A local average in the hard-core lattice gas on a three-dimensional net with coordination 4 and 6

The infinite net has sites A, B and C in each cell (x,y,z). The bonds are A–A(0,1,0), A–B, A–C(−1,0,0), B–B(0,0,1), B–C, C–C(0,1,0), C–C(0,0,1) and their translates, where a bare letter means cell 0. Each site holds n = 0 or 1 particles. The Boltzmann weight has a factor (1 − nᵢnⱼ) for each bond and (1/4)^nᵢ for each site. Bound ⟨nᵢ⟩ on site B, averaged over the lattice's symmetries, in any periodic Gibbs state.

Bounds are rounded outwards (lower ones down, upper ones up), and the gaps between them come from the printed numbers.

Averaging over lattice symmetries keeps a state Gibbs. In a Gibbs state any finite set of free sites has Boltzmann probabilities given its boundary (the Dobrushin–Lanford–Ruelle equations), but the boundary's distribution is unknown. So any quantity's average lies between its least and greatest conditional mean, and terms that average to zero by symmetry may be added to it first. The tables give these conditional means, with one boundary state for each distinct row of means, and in each ⟨X⟩ is the wanted average. Boundary states that break an exclusion, or leave the free sites no allowed state, cannot occur and are left out.

Let site 0 = A be free, with the boundary 1 = A(0,1,0), 2 = A(0,−1,0), 3 = B, 4 = C(−1,0,0). Take X = n₀ and Y = (n₁ + n₂)/2. By symmetry ⟨X⟩ = ⟨Y⟩.
boundary | odds 0:1 | X | Y | X − (X − Y) | X − (1/6)(X − Y)
0000 | 4:1 | 1/5 | 0 | 0 | 1/6
0001 | 1:0 | 0 | 0 | 0 | 0
0100 | 1:0 | 0 | 1/2 | 0.500 | 0.083
1100 | 1:0 | 0 | 1 | 1.000 | 1/6
X − (X − Y) is least at 0000 and 0001, so ⟨X⟩ ≥ 0. X − (1/6)(X − Y) is greatest at 0000 and 1100, so ⟨X⟩ ≤ 1/6.

Let sites 0 = C(−1,0,0) and 1 = A be free, with the boundary 2 = B(−1,0,0), 3 = C(−1,1,0), 4 = C(−1,−1,0), 5 = C(−1,0,1), 6 = C(−1,0,−1), 7 = A(0,1,0), 8 = A(0,−1,0), 9 = B. Take X = n₁, Y = (n₂ + n₇ + n₈ + n₉)/4 and V = n₂. By symmetry ⟨X⟩ = ⟨Y⟩ and ⟨X⟩ = ⟨V⟩.
boundary | odds 00:01:10 | X | Y | V | X − (4/9)(X − Y) + (1/9)(X − V) | X − (2/9)(X − Y) + (1/18)(X − V)
00000000 | 4:1:1 | 1/6 | 0 | 0 | 1/9 | 0.139
00000001 | 4:0:1 | 0 | 1/4 | 0 | 1/9 | 0.056
00000011 | 4:0:1 | 0 | 1/2 | 0 | 0.222 | 0.111
00000111 | 4:0:1 | 0 | 3/4 | 0 | 0.333 | 1/6
00001000 | 4:1:0 | 1/5 | 0 | 0 | 0.133 | 1/6
10000000 | 4:1:0 | 1/5 | 1/4 | 1 | 0.133 | 1/6
10000001 | 1:0:0 | 0 | 1/2 | 1 | 1/9 | 0.056
10000011 | 1:0:0 | 0 | 3/4 | 1 | 0.222 | 0.111
10000111 | 1:0:0 | 0 | 1 | 1 | 0.333 | 1/6
X − (4/9)(X − Y) + (1/9)(X − V) is least at 00000000, 00000001 and 10000001, so ⟨X⟩ ≥ 1/9. X − (2/9)(X − Y) + (1/18)(X − V) is greatest at 00000111, 00001000 and two other rows, so ⟨X⟩ ≤ 1/6.

Let sites 0 = A and 1 = A(0,1,0) be free, with the boundary 2 = A(0,−1,0), 3 = B, 4 = C(−1,0,0), 5 = A(0,2,0), 6 = B(0,1,0), 7 = C(−1,1,0). Take X = (n₀ + n₁)/2, Y = (n₂ + n₃ + n₅ + n₆)/4, V = (n₀n₇ + n₁n₄)/2 and W = (n₂n₄ + n₅n₇)/2. By symmetry ⟨X⟩ = ⟨Y⟩ and ⟨V⟩ = ⟨W⟩.
boundary | odds 00:01:10 | X | Y | V | W | X − (1/3)(X − Y) + (1/6)(V − W) | X − (2/17)(X − Y)
000000 | 4:1:1 | 1/6 | 0 | 0 | 0 | 0.111 | 5/34
000001 | 4:0:1 | 1/10 | 0 | 1/10 | 0 | 1/12 | 0.088
000010 | 4:0:1 | 1/10 | 1/4 | 0 | 0 | 0.150 | 0.118
000011 | 4:0:1 | 1/10 | 1/4 | 1/10 | 0 | 0.167 | 0.118
000101 | 4:0:1 | 1/10 | 1/4 | 1/10 | 1/2 | 1/12 | 0.118
000110 | 4:0:1 | 1/10 | 1/2 | 0 | 0 | 0.233 | 5/34
000111 | 4:0:1 | 1/10 | 1/2 | 1/10 | 1/2 | 0.167 | 5/34
001010 | 1:0:0 | 0 | 1/4 | 0 | 0 | 1/12 | 0.029
001110 | 1:0:0 | 0 | 1/2 | 0 | 0 | 0.167 | 0.059
010101 | 1:0:0 | 0 | 1/2 | 0 | 1/2 | 1/12 | 0.059
010110 | 1:0:0 | 0 | 3/4 | 0 | 0 | 0.250 | 0.088
010111 | 1:0:0 | 0 | 3/4 | 0 | 1/2 | 0.167 | 0.088
110110 | 1:0:0 | 0 | 1 | 0 | 0 | 0.333 | 0.118
110111 | 1:0:0 | 0 | 1 | 0 | 1/2 | 0.250 | 0.118
X − (1/3)(X − Y) + (1/6)(V − W) is least at 000001, 000101 and two other rows, so ⟨X⟩ ≥ 1/12. X − (2/17)(X − Y) is greatest at 000000, 000110 and 000111, so ⟨X⟩ ≤ 5/34.

Using every such identity gives a linear program for the boundary states' probabilities. Each row below adds one set of free sites, which replaces any that it contains. Gaps are relative to |⟨nᵢ⟩|, which is 0.122 at the last row's midpoint.
region added | unknowns | ⟨nᵢ⟩ ≥ | ⟨nᵢ⟩ ≤ | gap | time
each single site | 33 | 0.106 | 0.167 | 50% | 0.01 s
A, B | 42 | 0.106 | 0.148 | 34% | 0.01 s
A, A(0,1,0) | 68 | 0.106 | 0.129 | 19% | 0.02 s
C(−1,0,0), A | 119 | 0.111 | 0.128 | 14% | 0.04 s
A, A(0,1,0), A(0,2,0) | 185 | 0.113 | 0.128 | 12% | 0.06 s
A, B, A(0,1,0) | 308 | 0.1189 | 0.1276 | 7.1% | 0.1 s
A, A(0,1,0), B(0,1,0), A(0,2,0) | 348 | 0.1192 | 0.1276 | 6.9% | 0.1 s
A, B, A(0,1,0), A(0,2,0), B(0,2,0) | 1,196 | 0.1192 | 0.1257 | 5.3% | 1 s

In row 7, the range is [0.0000, 0.2001] from one region and its own symmetries alone, [0.1118, 0.1285] with identities between single sites and [0.1186, 0.1277] with those between pairs. The largest shifts, in total variation, that each neighbour alone can cause in a site's distribution sum to as much as 6×1/5 = 1.20, so Dobrushin's criterion does not apply. With the weight (1/4)^(nᵢ) changed to w^(nᵢ), row 7 gives [0.0682, 0.0696] at w = 1/10, [0.0951, 0.0990] at w = 1/6, [0.1483, 0.1670] at w = 2/5 and [0.1726, 0.2050] at w = 3/5.